Moment hierarchy for the spin-1/2 XY model on a bond-depleted face-centred cubic lattice, J = (1, 0.3, 1)

Spins 1/2 with Pauli matrices X, Y, Z sit on an infinite face-centred cubic lattice with 1/4 of its bonds removed. Its 3D cell has four sites (A, B1 to B3), and B1(1,−1,0) is B1 shifted by (1,−1,0) cells. Each cell's 18 bonds form three symmetry classes:
class 1, J₁ = 1: A–B1, A–B1(1,−1,0), A–B2, A–B2(0,−1,−1), A–B3, A–B3(1,0,−1) (making separate nets)
class 2, J₂ = 0.3: A–B1(1,0,0), A–B1(0,−1,0), A–B2(0,−1,0), A–B2(0,0,−1), A–B3(1,0,0), A–B3(0,0,−1) (making sheets)
class 3, J₃ = 1: B1–B2, B1–B2(−1,0,−1), B1–B3, B1–B3(0,1,−1), B2–B3, B2–B3(1,1,0) (making sheets)
H = Σ J (XᵢXⱼ + YᵢYⱼ) counts each bond once. Bound the ground-state energy per site, e.

Bounds and proved ranges are rounded outwards (lower ends down, upper ends up). Gaps and percentages come from the printed numbers.

Let t₁, t₂, t₃ be the means of ⟨XX + YY⟩ over each class. Then e = 1.5 t₁ + 0.45 t₂ + 1.5 t₃. Averaged over spin rotations about z, a bond has ⟨XX⟩ = ⟨YY⟩ = t/2. Squares give a first bound. Products are symmetrized, so that anticommuting strings cancel, and a string outside H is bounded by ±1.
Call A site 0 and B1, B2, B3, B1(1,−1,0), B2(0,−1,−1), B3(1,0,−1), B1(1,0,0), B1(0,−1,0), B2(0,−1,0), B2(0,0,−1), B3(1,0,0), B3(0,0,−1) sites 1 to 12, with T₁ = X₀X₁+X₀X₂+X₀X₃+X₀X₄+X₀X₅+X₀X₆+Y₀Y₁+Y₀Y₂+Y₀Y₃+Y₀Y₄+Y₀Y₅+Y₀Y₆ and T₂ = X₀X₇+X₀X₈+X₀X₉+X₀X₁₀+X₀X₁₁+X₀X₁₂+Y₀Y₇+Y₀Y₈+Y₀Y₉+Y₀Y₁₀+Y₀Y₁₁+Y₀Y₁₂. For V = 6.84 + T₁,
  0 ≤ V² = 46.7856 + 13.68 T₁ + T₁².
On average T₁ = 6t₁ and T₁² ≤ 60 + 12t₃, so 82.08 t₁ + 12t₃ ≥ −106.7856.
Call B1 site 0 and A, A(−1,1,0), A(−1,0,0), A(0,1,0), B2, B3, B2(−1,0,−1), B3(0,1,−1) sites 1 to 8, with T₁ = X₀X₁+X₀X₂+Y₀Y₁+Y₀Y₂, T₂ = X₀X₃+X₀X₄+Y₀Y₃+Y₀Y₄ and T₃ = X₀X₅+X₀X₆+X₀X₇+X₀X₈+Y₀Y₅+Y₀Y₆+Y₀Y₇+Y₀Y₈. For V = 7.28 + 0.73 T₁ + 0.55 T₂ + T₃,
  0 ≤ V² = 52.9984 + 10.6288 T₁ + 8.008 T₂ + 14.56 T₃ + 0.5329 T₁² + 0.803 T₁T₂ + 1.46 T₁T₃ + 0.3025 T₂² + 1.1 T₂T₃ + T₃².
On average T₁ = 2t₁, T₂ = 2t₂, T₃ = 4t₃, T₁² ≤ 12, T₁T₂ ≤ 8, T₁T₃ ≤ 8 + 4t₁, T₂² ≤ 12, T₂T₃ ≤ 8 + 4t₂ and T₃² ≤ 32 + 4t₃, so 27.0976 t₁ + 20.416 t₂ + 62.24 t₃ ≥ −121.9272.
Multiplying by 0.01102 and 0.02198 and adding gives e ≥ −3.85674 + R, with the remainder R = −0.00013 t₁ + 0.00126 t₂ − 0.00028 t₃ (rounded away from zero). Since t₁ ≤ 2, t₂ ≥ −2 and t₃ ≤ 2, R ≥ −0.00334. So e ≥ −3.8601.

Any state bounds e from above. These repeat a unit along the given cell vectors, perhaps with commuting or disjoint gates on top, so that interval arithmetic can evaluate them on the infinite lattice.
optimized unit | repeated by | e ≤
twelve unentangled spins | (1,0,0) (0,2,−1) (0,1,1) | −1.2004
twelve spins with 54 commuting gates exp(−iθSᶻSᶻ), one a bond, in local axes | (1,0,0) (0,2,−1) (0,1,1) | −1.4309
one 16-site cluster | (1,1,1) (1,1,−1) (1,−1,1) | −1.3678
one 16-site cluster joined by four 4-site gates | (1,1,1) (1,1,−1) (1,−1,1) | −1.4488

The matrix ⟨P†Q⟩ over any list of operators is positive semidefinite in every state. A ground state averaged over symmetries keeps its energy, so entries can be equated under translations and 12 point operations, and many vanish or coincide by spin symmetries and time reversal. Optimizing over the remaining entries, or moments, is a semidefinite program, whose dual certificate is verified in interval arithmetic. Lists are centred on A and B1, with 1 included, and reach is the sum of an operator's sites' distances from the centre, in bonds. For example, with A, B1, B1(1,0,0), B2 as sites 0 to 3, the matrix's real part includes
P \ Q | X₀ | X₁ | X₂ | iZ₀Y₂ | iZ₀Y₃
X₀ | 1 | (1/2)t₁ | (1/2)t₂ | (1/2)t₂ | (1/2)t₁
X₁ | (1/2)t₁ | 1 | ⟨X₁X₂⟩ | 0 | 0
X₂ | (1/2)t₂ | ⟨X₁X₂⟩ | 1 | −⟨Z₀Z₂⟩ | 0
iZ₀Y₂ | (1/2)t₂ | 0 | −⟨Z₀Z₂⟩ | 1 | ⟨Y₂Y₃⟩
iZ₀Y₃ | (1/2)t₁ | 0 | 0 | ⟨Y₂Y₃⟩ | 1

rung | operators added (how many at each centre) | moments | e ≥ | relative gap to −1.4488 | uncertified t₁, t₂, t₃ | seconds
1 | X, Y, Z to reach 1 (39+27); H's own bond strings to reach 1 (24+16) | 32 | −2.0292 | 40% | −0.55, −0.85, −0.55 | <0.1
2 | X, Y, Z to reach 2 (147+141); H's own bond strings to reach 3 (168+140) | 832 | −1.9553 | 35% | −0.54, −0.69, −0.55 | 0.9
3 | other Pauli strings on bonds to reach 2 (168+126) | 1320 | −1.7641 | 22% | −0.51, −0.50, −0.51 | 2
4 | X, Y, Z to reach 3 (435+399) | 1614 | −1.7283 | 19% | −0.51, −0.46, −0.50 | 4
Here and below, a list inherits the bound of any list that it contains, where that is higher than its own solve gave.

Starting from rung 3's −1.7641, each group of operators is either dropped or extended by one shell, and the extensions' gains were used to choose rung 4:
operators | e ≥ if dropped | next reach (how many) | moments | e ≥ if extended
X, Y, Z | −1.8912 | 3 (435+399) | 1614 | −1.7283
H's own bond strings | −1.7641 | 4 (288+256) | 2116 | −1.7641
other Pauli strings on bonds | −1.9553 | not run | – | –
Dropping other Pauli strings on bonds costs most, 0.1912 or 61% of that rung's gap. Of the extensions that were run, that of X, Y, Z gains most, 0.0358 or 11% of that rung's gap.

Rung 4 raises the −3.8601 worked out above to −1.7283, with a separate certificate that isn't printed. So −1.7283 ≤ e ≤ −1.4488, which is 0.2484 to 0.5279 below the unentangled state's −1.2004. Diagonalizing 16 sites with periods (1,1,1) (1,1,−1) (1,−1,1) gives an uncertified −1.5668. Minimizing and maximizing a mean under rung 3 and e ≤ −1.4488 bounds it too.
symmetry-averaged mean | rung 4, uncertified | best trial state | proved range
t₁ | −0.512 | −0.432 | −0.851 to −0.153
t₂ | −0.460 | −0.270 | −0.833 to 0.318
t₃ | −0.502 | −0.453 | −0.667 to 0.111
XX on A–A(1,0,0) (2 steps) | 0.293 | not run | −0.679 to 0.870
XX on A–B1(0,0,−1) (2 steps) | 0.127 | not run | −0.572 to 0.758
XX on A–B1(0,0,1) (3 steps) | −0.110 | not run | −0.520 to 0.495
XX on A–B1(−1,0,0) (3 steps) | −0.117 | not run | not run

At other values of J₂, rung 3 and a state with commuting gates, its repeating unit and angles chosen afresh for each row, give these bounds, beside the rung's uncertified means:
J₂ | e ≥ | e ≤ | relative gap | t₁ | t₂ | t₃ | XX on A–A(1,0,0)
−0.3 | −1.7641 | −1.4295 | 23% | −0.51 | 0.50 | −0.51 | −0.33
−0.1 | −1.6397 | −1.3400 | 22% | −0.52 | 0.29 | −0.54 | −0.23
0.1 | −1.6397 | −1.3400 | 22% | −0.52 | −0.29 | −0.54 | 0.23
0.5 | −1.9285 | −1.5314 | 26% | −0.53 | −0.58 | −0.47 | 0.35
0.7 | −2.1074 | −1.6792 | 26% | −0.55 | −0.61 | −0.42 | 0.36
1.1 | −2.4989 | −2.0649 | 21% | −0.62 | −0.70 | −0.27 | 0.38